A ladder of bounds on the lowest ¹Σ⁺, ³Σ⁺ and ³Π levels of NeB¹³⁺ at R = 0.25 bohr

Two electrons move in the continuum around fixed nuclei: Ne and B are a distance R apart, where R = 0.25. In atomic units Ĥ = h₁ + h₂ + 1/r₁₂, with h = −∇²/2 − 10/r_Ne − 5/r_B. Energies omit the nuclear repulsion, 50/0.25 = 200. The point group is C∞v, of whose rotations about the z axis only multiples of 45° are used to sort the states. In each of the sectors ¹Σ⁺ (totally symmetric), ³Σ⁺ and ³Π (transforming like x), the levels are E₀ ≤ E₁ ≤ …, with each multiplet counted once. Enclose E₀.

Bounds are rounded outwards (lower ones and ρ down, upper ones up). Percentage gaps come from the printed numbers.

The simplest bound unites the centres. With the hydrogen-like g_A = −∇²/2 − 15/r_A, h = (2/3)g_Ne + (1/3)g_B, so dropping the repulsion and filling each g's shells gives at least −225 for singlets (1s²) and −140.625 for triplets (1s 2s). The states of h below −9.4 are counted by the eigenvalues above 1 of its Birman–Schwinger kernel. Expanding that in 1300 Sturmians, with a bound on the rest, shows that eigenvalue number 15 is at most 0.898, so there are only 14: 6×σ + 3×π + δ. Gaussian orbitals |i⟩ approximate those, and 4×σ + 2×π more, marked °, allow for correlation. Bounds on their residuals prove h ≥ Σ eᵢ|i⟩⟨i| − 9.4(1 − P), where P projects on all 22. These are the main ones used below, with their radius about the centre of charge, their mean inverse distance from each kind of centre (which shows where they sit) and their e:

orbital | √⟨r²⟩ | ⟨1/r_Ne⟩ | ⟨1/r_B⟩ | e
1σ | 0.178 | 9.82 | 4.59 | −70.952
2σ | 0.317 | 4.26 | 5.88 | −34.463
1π | 0.416 | 3.14 | 2.81 | −24.848
3σ | 0.552 | 2.87 | 2.07 | −21.736
4σ | 0.82 | 1.75 | 2.06 | −13.868
5σ | 0.71 | 1.82 | 1.87 | −13.088
2π | 0.74 | 1.70 | 1.73 | −12.693
3π | 0.97 | 1.48 | 1.38 | −11.523
4π° | 0.53 | 3.15 | 4.06 | −1.918

¹Σ⁺ has 10·11/2 (σ⊗σ) + 5·6/2 (π⊗π) + 1·2/2 (δ⊗δ) = 71 configurations. ³Σ⁺ has 10·9/2 (σ⊗σ) + 5·4/2 (π⊗π) = 55 configurations. ³Π has 10·5 (σ⊗π) + 5·1 (π⊗δ) = 55 configurations. Without repulsion a configuration has its bare energy, the sum of its e. A state with an electron outside P is only known to lie above −70.952 − 9.4 = −80.352, a ceiling on every bound from these orbitals. Bazley's projection restores part of the repulsion: by Cauchy–Schwarz, 1/r₁₂ is at least the operator that is (Q r₁₂ Q)⁻¹ on a set Q of configurations and 0 elsewhere, so that replacement lowers every level.

Alone in Q, a configuration is lifted by 1/⟨r₁₂⟩, which is less than its true ⟨1/r₁₂⟩, while the others stay at their bare energies. The lowest few are:

sector | configuration | bare | ⟨r₁₂⟩ | bare + 1/⟨r₁₂⟩ | ⟨1/r₁₂⟩
¹Σ⁺ | (1σ)² | −70.952 − 70.952 = −141.904 | 0.2174 | −137.30 | 6.22
¹Σ⁺ | 1σ 2σ | −70.952 − 34.463 = −105.415 | 0.3164 | −102.25 | 4.40
¹Σ⁺ | 1σ 3σ | −70.952 − 21.736 = −92.688 | 0.5182 | −90.76 | 2.70
¹Σ⁺ | 1σ 4σ | −70.952 − 13.868 = −84.820 | 0.7914 | −83.56 | 1.73
³Σ⁺ | 1σ 2σ | −70.952 − 34.463 = −105.415 | 0.3786 | −102.77 | 3.08
³Σ⁺ | 1σ 3σ | −70.952 − 21.736 = −92.688 | 0.5296 | −90.80 | 2.22
³Σ⁺ | 1σ 4σ | −70.952 − 13.868 = −84.820 | 0.7952 | −83.56 | 1.54
³Σ⁺ | 1σ 5σ | −70.952 − 13.088 = −84.040 | 0.6840 | −82.58 | 1.76
³Π | 1σ 1π | −70.952 − 24.848 = −95.800 | 0.4330 | −93.49 | 2.75
³Π | 1σ 2π | −70.952 − 12.693 = −83.645 | 0.7114 | −82.24 | 1.67
³Π | 1σ 3π | −70.952 − 11.523 = −82.475 | 0.9212 | −81.39 | 1.38
³Π | 1σ 4π° | −70.952 − 1.918 = −72.870 | 0.4661 | −70.72 | 2.99

With Q made of all configurations of the lowest orbitals (11 s in all), each sector's first two levels are bounded as follows:

orbitals | size of Q in ¹Σ⁺ | E₀ ≥ | E₁ ≥ | size of Q in ³Σ⁺ | E₀ ≥ | E₁ ≥ | size of Q in ³Π | E₀ ≥ | E₁ ≥
1 | 1 | −137.304 | −105.415 | 0 | −105.415 | −92.688 | 0 | −95.800 | −83.645
2 | 3 | −137.176 | −102.162 | 1 | −102.774 | −92.688 | 0 | −95.800 | −83.645
4 | 4 | −137.152 | −102.158 | 1 | −102.774 | −92.688 | 2 | −93.488 | −83.645
5 | 7 | −137.040 | −102.151 | 3 | −102.734 | −90.790 | 3 | −93.466 | −83.645
7 | 16 | −137.014 | −102.019 | 10 | −102.674 | −90.780 | 5 | −93.465 | −83.645
14 | 28 | −136.975 | −102.010 | 18 | −102.662 | −90.710 | 21 | −93.370 | −82.229
18 | 47 | −136.896 | −101.715 | 34 | −102.568 | −90.694 | 36 | −93.345 | −82.142
22 | 71 | −136.355 | −101.426 | 55 | −102.418 | −90.538 | 55 | −93.173 | −82.085

For a normalized ψ of K symmetrized correlated Gaussians, λ = ⟨Ĥ⟩ is an upper bound and r = (Ĥ − λ)ψ is the residual. If λ < ρ ≤ E₁, then (Ĥ − E₀)(Ĥ − ρ) ≥ 0, which gives Temple's E₀ ≥ λ − ‖r‖²/(ρ − λ). Even with half its kinetic energy, h is certified to stay above −123. So with T the electrons' kinetic energy and any s > 0, Ĥ + c ≥ (T + s)/2 for c = 246 + s/2. Dividing the product by Ĥ + c discounts the residual's short wavelengths, and gives the weighted bound E₀ ≥ λ − μ(ρ + c)/(ρ − λ) for a certified μ ≥ 2⟨r|(T + s)⁻¹|r⟩. Both norms are rounded up far enough to cover the rounding of λ.

¹Σ⁺ has ρ = −101.43, s = 50 and c = 271:

K | λ | ‖r‖² | μ | Temple's bound | weighted bound | seconds
4 | −134.892 | 3420 | 1.90 | −237.1 | −144.521 | 0.2
8 | −135.624 | 2350 | 0.503 | −204.4 | −138.119 | 0.4
16 | −135.785 | 1030 | 0.0879 | −165.8 | −136.219 | 0.8
32 | −135.8174 | 420 | 0.0100 | −148.1 | −135.8668 | 1.8
64 | −135.82097 | 165 | 0.000769 | −140.62 | −135.82477 | 4.3
128 | −135.821236 | 56.1 | 4.78×10⁻⁵ | −137.46 | −135.821472 | 13
256 | −135.8212506 | 41.1 | 7.68×10⁻⁶ | −137.02 | −135.8212885 | 46

In the last row ρ − λ = 34.3912506, so the weighted bound subtracts 7.68×10⁻⁶·169.57/34.3912506 ≤ 0.0000379.

³Σ⁺ has ρ = −90.54, s = 50 and c = 271:

K | λ | ‖r‖² | μ | Temple's bound | weighted bound | seconds
4 | −99.956 | 3020 | 3.40 | −420.7 | −165.118 | 0.2
8 | −101.699 | 2130 | 1.31 | −292.6 | −122.884 | 0.4
16 | −102.255 | 1290 | 0.241 | −212.4 | −105.968 | 0.9
32 | −102.344 | 568 | 0.0387 | −150.5 | −102.936 | 1.7
64 | −102.3594 | 233 | 0.00315 | −122.1 | −102.4075 | 4.5
128 | −102.36048 | 75.7 | 0.000264 | −108.77 | −102.36452 | 12
256 | −102.360579 | 41.8 | 3.13×10⁻⁵ | −105.90 | −102.361057 | 41

In the last row ρ − λ = 11.820579, so the weighted bound subtracts 3.13×10⁻⁵·180.46/11.820579 ≤ 0.000478.

³Π has ρ = −82.09, s = 50 and c = 271 (its Gaussians also reach ³Φ, which Bazley's bound puts above −80.352):

K | λ | ‖r‖² | μ | Temple's bound | weighted bound | seconds
4 | −92.135 | 1980 | 1.73 | −289.3 | −124.671 | 0.3
8 | −92.893 | 1220 | 0.394 | −205.9 | −99.783 | 0.7
16 | −93.069 | 636 | 0.0635 | −151.0 | −94.162 | 1.6
32 | −93.095 | 195 | 0.00959 | −110.9 | −93.260 | 3.2
64 | −93.0994 | 107 | 0.00149 | −102.82 | −93.1250 | 7.0
128 | −93.09989 | 44.7 | 0.000339 | −97.16 | −93.10571 | 19
256 | −93.09998 | 40.7 | 9.66×10⁻⁵ | −96.80 | −93.10164 | 58

In the last row ρ − λ = 11.00998, so the weighted bound subtracts 9.66×10⁻⁵·188.91/11.00998 ≤ 0.00166.

Here are the lower bounds together. In brackets is each one's gap to the best upper bound, relative to the ionization energy (the ion's ground energy, from a separate trial function, less this level's upper bound: −70.949 + 135.821 = 64.872 for ¹Σ⁺, −70.949 + 102.360 = 31.411 for ³Σ⁺, −70.949 + 93.099 = 22.150 for ³Π).

method | ¹Σ⁺ | ³Σ⁺ | ³Π
united centres | −225 (137%) | −140.625 (122%) | −140.625 (215%)
bare | −141.904 (9.4%) | −105.415 (9.7%) | −95.800 (12%)
Bazley, one configuration | −137.304 (2.3%) | −102.774 (1.3%) | −93.491 (1.8%)
Bazley, 22 orbitals | −136.355 (0.82%) | −102.418 (0.18%) | −93.173 (0.33%)
Temple | −137.02 (1.8%) | −105.90 (11%) | −96.80 (17%)
weighted | −135.8212885 (0.000058%) | −102.361057 (0.0015%) | −93.10164 (0.0075%)
E₀ ∈ | [−135.8212885, −135.8212506] | [−102.361057, −102.360579] | [−93.10164, −93.09998]

³Σ⁺ − ¹Σ⁺ is in [33.4601936, 33.4607095], and the first row whose bound on ³Σ⁺ proves that order is "bare". ³Π − ¹Σ⁺ is in [42.7196106, 42.7213085], and the first row whose bound on ³Π proves that order is "bare". Adding 200 for the centres puts ¹Σ⁺ above 64.178, at least 158.025 above separated ground-state Ne⁸⁺ + B⁵⁺ (at most −(10 − 5/16)² ≤ −93.847, by a screened 1s² trial function). Adding 200 for the centres puts ³Σ⁺ above 97.638, at least 160.138 above separated ground-state Ne⁹⁺ + B⁴⁺ (−50 − 25/2 = −62.5). The lowest triplet is ³Σ⁺, as the same methods give ³Π ≥ −93.10164, ³Δ ≥ −81.684 and at least −80.352 in every other sector. The last trial functions have these means, which are not bounds (Σ runs over the electrons, and equivalent centres are averaged):

state | kinetic energy | r₁₂ | 1/r₁₂ | Σ1/r_Ne | Σ1/r_B
¹Σ⁺ | 95.072 | 0.227 | 5.934 | 19.064 | 9.237
³Σ⁺ | 85.578 | 0.387 | 3.013 | 13.931 | 10.328
³Π | 68.607 | 0.450 | 2.645 | 12.777 | 7.317